Weighted clusters for the spin-1/2 Heisenberg model in a field on the trellis lattice with centred triangles, J = (1, 1, 1, 1, 1), h = 1.2

Spins 1/2 sit on the infinite trellis lattice with centred triangles. Its 2D cell has four sites (A1, A2, B1, B2), and A1(1,0) is A1 shifted by (1,0) cells. Each cell's eleven bonds form five symmetry classes:
class 1, J₁ = 1: A1–A1(1,0), A2–A2(1,0) (making chains)
class 2, J₂ = 1: A1–A2, A1–A2(1,0) (making chains)
class 3, J₃ = 1: A1–A2(0,1) (making dimers)
class 4, J₄ = 1: A1–B1, A2–B2 (spokes, making dimers)
class 5, J₅ = 1: A1–B2, A1–B2(1,0), A2–B1, A2–B1(−1,0) (spokes, making chains)
H = Σ J Sᵢ·Sⱼ − h Σ Sᶻᵢ counts each bond once, with h = 1.2 and ħ = 1. Bound the ground-state energy per site, e.

Bounds are rounded outwards (lower ones down, upper ones up), and the levels in the term-by-term sum down. Unless stated otherwise, gaps and percentages come from the printed numbers.

Let c₁, c₂, c₃, c₄, c₅ be the means of ⟨S·S⟩ over each class and m(A), m(B) those of ⟨Sᶻ⟩ over each letter's sites. Then e = 0.5 c₁ + 0.5 c₂ + 0.25 c₃ + 0.5 c₄ + c₅ − 0.6 m(A) − 0.6 m(B). Let each bond take the field 0.15 |J| from an A site and 0.4 |J| from a B site. One bond splits by its total Sᶻ, with levels −0.75, 0.25, 0.1, 0.4 in classes 1, 2 and 3; −0.25 ± √0.265625, −0.025, 0.525 in classes 4 and 5. Term by term, e ≥ −(5/4) × 0.75 − (3/2) × 0.7654 = −2.0856.

Any state bounds e from above. These repeat a unit along the given cell vectors, perhaps with commuting or disjoint gates on top, so that interval arithmetic can evaluate them on the infinite lattice.
optimized unit | repeated by | e ≤
eight unentangled spins | (2,0) (1,−1) | −0.5135
eight spins with 22 commuting gates exp(−iθSᶻSᶻ), one a bond, in local axes | (2,0) (1,−1) | −0.6157
one 16-site cluster | (3,−1) (1,1) | −0.6042
one 16-site cluster joined by two 4-site gates | (3,1) (1,−1) | −0.6326

For Anderson's cluster bound, spread one cell's total couplings, 2 for c₁, 2 for c₂, 1 for c₃, 2 for c₄, 4 for c₅, −2.4 for m(A) and −2.4 for m(B), over the matching terms in a cluster, to make an operator W. Averaged over its symmetry copies, ⟨W⟩ = 4e in the ground state, so e ≥ λ/4 for its lowest eigenvalue λ. The weights can be tuned, and other terms added with weights that cancel over equivalent places, since neither changes that average. These are five of 38 clusters tried with tuned weights, each the best trade-off of bound and simplicity in its size range, except IV, picked as a weaker contrast:
I, a triangle with four of its nine neighbours: A1, A2, B2, A1(−1,0), B1, A2(1,0), A2(0,1)
II, A1 with its eight neighbours: A1, B1, A2(0,1), A2, A2(1,0), B2, B2(1,0), A1(1,0), A1(−1,0)
III, a class-2 bond with its ten neighbours: A1, A2, B1, B2, A1(−1,0), A2(1,0), B1(−1,0), B2(1,0), A1(1,0), A2(−1,0), A1(0,−1), A2(0,1)
IV, a square with eight of its 20 neighbours: A1, A1(1,0), A2(1,1), A2(0,1), B1(0,1), B2(1,0), A1(0,1), A2(1,0), B1, B1(1,0), B2(0,1), B2(1,1)
V, a class-2 bond with its ten neighbours and two further sites: A1, A2, B1, B2, A1(−1,0), A2(1,0), B1(−1,0), B2(1,0), A1(1,0), A2(−1,0), A1(0,−1), A2(0,1), A1(1,−1), A2(−1,1)

The table has certified lower bounds on e, with the number of free weights in brackets. The gap is from a row's best bound to the best trial state's energy, relative to that energy's magnitude, 0.6326.
cluster | sites | bonds by class | equal weights | tuned weights | added pair terms | added three-site terms | gap | seconds
I | 7 | 2+3+1+2+4 | −0.9247 | −0.7603 (12) | −0.7586 (30) | −0.7546 (85) | 19% | 1
II | 9 | 3+4+1+3+6 | −0.8402 | −0.7020 (9) | −0.7005 (21) | −0.6982 (61) | 10% | 3
III | 12 | 4+5+2+4+8 | −0.8358 | −0.6939 (11) | −0.6914 (41) | not run | 9.3% | 5
IV | 12 | 2+4+2+6+8 | −0.8982 | −0.7485 (4) | −0.7464 (8) | −0.7407 (16) | 17% | 5
V | 14 | 6+5+4+4+8 | −0.8171 | −0.6923 (14) | −0.6879 (64) | not run | 8.7% | 52
On V, tuned weights close 68% of the gap from −0.8171 and added pair terms 2.4%. The 9 sites of II beat the 12 of IV by 0.0425.

Number the sites of III from 1 to 12. Each row's terms share its weight evenly.
for | terms | equal weight | mean in a ground state of that W | tuned weight
c₁ | 1–5, 2–6 | 1 | −0.019 | 1.07
c₁ | 1–9, 2–10 | 1 | −0.351 | 0.93
c₂ | 1–2 | 0.4 | 0.017 | 0.72
c₂ | 1–6, 2–5 | 0.8 | 0.201 | 0.99
c₂ | 5–10, 6–9 | 0.8 | −0.482 | 0.29
c₃ | 1–12, 2–11 | 1 | −0.449 | 1
c₄ | 1–3, 2–4 | 1 | −0.277 | 1.46
c₄ | 5–7, 6–8 | 1 | −0.382 | 0.54
c₅ | 1–4, 2–3 | 1 | −0.174 | 1.36
c₅ | 1–8, 2–7 | 1 | −0.295 | 1.05
c₅ | 3–6, 4–5 | 1 | −0.320 | 0.95
c₅ | 7–10, 8–9 | 1 | 0.236 | 0.64
m(A) | 1, 2 | −0.6 | −0.260 | −1.55
m(A) | 5, 6 | −0.6 | −0.241 | −0.72
m(A) | 9, 10 | −0.6 | 0.287 | −0.28
m(A) | 11, 12 | −0.6 | 0.393 | 0.15
m(B) | 3, 4 | −1.2 | 0.423 | −1.52
m(B) | 7, 8 | −1.2 | 0.398 | −0.88
Equal weights let c₅ be −0.320 on 3–6 but 0.236 on the equivalent 7–10. Tuning gives these two terms the weights 0.48 and 0.32, and both means become −0.082 in a mixture of the tuned W's lowest states. For total Sᶻ = 0, 1, 2, 3, 4, W's lowest levels are −2.7655, −2.7748, −2.7766, −2.7763, −2.7696, and no other sector goes below the least of them. With these rounded weights, interval Cholesky factorization proves W ≥ −2.7766, so e ≥ −0.6942. The table's −0.6939 comes from a separate certificate, with the weights tuned to seven decimals.

That optimum still tells apart operators that the lattice makes equivalent. Added terms equalize the sets (a) and (b) in turn, each the best of up to four tried, using four of the 30 further free weights.
set | added terms | mean just before its turn | weight
(a) | SˣSˣ + SʸSʸ on 1–7, 2–8 | 0.052 | −0.257
(a) | SˣSˣ + SʸSʸ on 3–5, 4–6 | 0.087 | 0.16
(a) | SˣSˣ + SʸSʸ on 3–9, 4–10 | 0.079 | 0.097
(b) | SˣSˣ + SʸSʸ on 1–2 | −0.026 | −0.107
(b) | SˣSˣ + SʸSʸ on 1–6, 2–5 | −0.034 | −0.008
(b) | SˣSˣ + SʸSʸ on 5–10, 6–9 | −0.004 | 0.115
The 18 earlier weights are now 1.044, 0.956, 0.755, 0.997, 0.248, 1, 1.34, 0.66, 1.225, 1.181, 0.803, 0.791, −1.494, −0.72, −0.355, 0.169, −1.144, −1.256. With this rounding, W ≥ −2.7703, so e ≥ −0.6926, a gain of 0.0016. With unrounded weights, the two steps bring 72% and 28% of the gain. The table's −0.6914 comes from a separate certificate, with all 41 free weights tuned to seven decimals.

The best lower bound is the table's entry for V with added pair terms, whose certificate isn't printed. So −0.6879 ≤ e ≤ −0.6326, which is 0.1191 to 0.1744 below the unentangled state's −0.5135. Diagonalizing 16 sites with periods (3,−1) (1,1) gives an uncertified −0.6556.
uncertified mean | optimum of cluster V | best trial state | difference × coefficient in e
c₁ | −0.3090 | −0.3027 | 0.0032
c₂ | −0.0539 | −0.0287 | 0.0126
c₃ | −0.4145 | −0.3308 | 0.0209
c₄ | −0.1491 | −0.1720 | −0.0115
c₅ | −0.0787 | −0.0529 | 0.0258
m(A) | −0.0183 | −0.0267 | 0.0050
m(B) | 0.4342 | 0.4356 | −0.0008
The last column adds up to 0.0552, which differs from cluster V's gap of 0.0553 owing to rounding.

Retuning cluster III, without added terms, at other values of h gives these bounds, beside some of its uncertified means:
h | e ≥ | m(A) | m(B)
0.45 | −0.5702 | −0.06 | 0.29
0.7 | −0.6045 | −0.06 | 0.36
0.95 | −0.6464 | −0.04 | 0.40
1.45 | −0.7461 | −0.01 | 0.44
1.7 | −0.8027 | 0.01 | 0.45
2.2 | −0.9261 | 0.05 | 0.47
Used as a trial state at another h, the original ground state has energy e + (−0.5 m(A) − 0.5 m(B))(h − 1.2), which can't be below that row's bound. Since e ≤ −0.6326, h = 2.2 gives 0.5 m(A) + 0.5 m(B) ≤ (−0.9261 + 0.6326)/(−1) ≤ 0.294 and h = 0.45 gives 0.5 m(A) + 0.5 m(B) ≥ (−0.5702 + 0.6326)/0.75 ≥ 0.083.